A one-dimensional complex ABC with contact forces

The real line holds one particle A of mass 5 and charge −1, one particle B of mass 9 and charge −1 and one particle C of mass 3 and charge 6. H = Σpᵢ²/2mᵢ + Σgᵢⱼδ(xᵢ − xⱼ) over three pairs (ħ = 1), with the charges' products g(AB) = 1, g(AC) = −6 and g(BC) = −6. Is ABC stable, and where is the bottom E of its spectrum?

Decimal bounds, including those on the margin of stability, are rounded outwards (lower ones down, upper ones up). Percentages come from the printed bounds.

A pair of reduced mass μ has the cusp exp(−κ|x|), with κ = −μg: κ(AB) = −1 × 45/14 = −45/14, κ(AC) = 6 × 15/8 = 45/4 and κ(BC) = 6 × 9/4 = 27/2. So AC is bound at −½ × 45/4 × 6 = −135/4 and BC is bound at −½ × 27/2 × 6 = −81/2.

Hall–Post: the internal kinetic energy is the sum of the pairs' relative ones with weights (mᵢ + mⱼ)/17, and each weight divides that pair's energy. Dropping the AB repulsion leaves E ≥ −(135/4)/(8/17) − (81/2)/(12/17) = −4131/32 ≥ −129.0938.

Barta: E is at least the least Hψ/ψ of any positive ψ. The product ψ of the three cusps cancels every δ, and decays in each gap at the rate a = Σκ of the pairs spanning it. With vᵢ = −∂ᵢ ln ψ/mᵢ, the three orderings up to reflection have
ordering | a | v | Hψ/ψ = −Σ½mv² | probability
ABC | 225/28, 99/4 | −45/28, −13/7, 33/4 | −10125/1568 − 1521/98 − 3267/32 = −1737/14 | 16/67
ACB | 225/28, 72/7 | −45/28, −3/4, 8/7 | −10125/1568 − 27/32 − 288/49 = −369/28 | 77/134
BAC | 72/7, 99/4 | −8/7, −81/28, 33/4 | −288/49 − 32805/1568 − 3267/32 = −3609/28 | 25/134
The least value, in BAC, proves E ≥ −3609/28 ≥ −128.8929. The probabilities go as 1/Πa, and averaging gives E ≤ −114903/1876 ≤ −61.2489.

The v need not be a gradient. Squaring ∂ᵢ + mᵢvᵢ proves E ≥ −max Σ½mv² whenever the separation speeds of two neighbours, before and after their exchange, add up to at least −2g: −2 for AB, 12 for AC and 12 for BC. The optimum rounds to this, with v reversed and negated in mirror images.
ordering | v | Σ½mv²
ABC | −1.23, −1.53, 6.62 | 80.0529
ACB | −4.23, −1.13, 2.72 | 79.9404
BAC | −0.77, −2.47, 6.43 | 79.93765
In ABC, for instance, AB has −0.3 − 1.7 = −2 with BAC and BC has 8.15 + 3.85 = 12 with ACB. Hence E ≥ −80.0529.

For an upper bound, let the rate in a gap depend freely on the two groups that it separates: a = 13.1 for A–BC, 15.8 for B–AC and 22 for C–AB.
ordering | probability | v | Σ½mv² | contacts Σga
ABC | 0.3104 | −2.62, −89/90, 22/3 | 102.2 | 13.1 − 132 = −118.9
ACB | 0.4322 | −2.62, −0.9, 79/45 | 32.24 | −78.6 − 94.8 = −173.4
BAC | 0.2574 | −79/45, −1.24, 22/3 | 98.38 | 15.8 − 132 = −116.2
The unrounded entries give E ≤ −70.7715, and sums of 3, 8 and 24 such functions give −72.1840, −73.0764 and −73.2584 (0.73 s).

Against E ≤ −73.2584, relative gaps are 76% for Hall–Post, 76% for Barta and 9.2% for the unrounded v, whose bound is −79.9811 (10 ms). Dropping the AB repulsion lowers that to −85.819. Uncertified, the optimum's multipliers (and the trial state) give probability 0.300 (0.394) to ACB, 0.371 (0.334) to ABC and 0.329 (0.272) to BAC, while ⟨δ⟩ is 4.55 (7.31) for AB, 12.69 (11.67) for AC and 14.73 (13.95) for BC.

Thresholds are −81/2 for A + BC, −135/4 for B + AC and 0 for C + AB. So ABC is stable, by at least 32.7584 and at most 39.4811, against A + BC.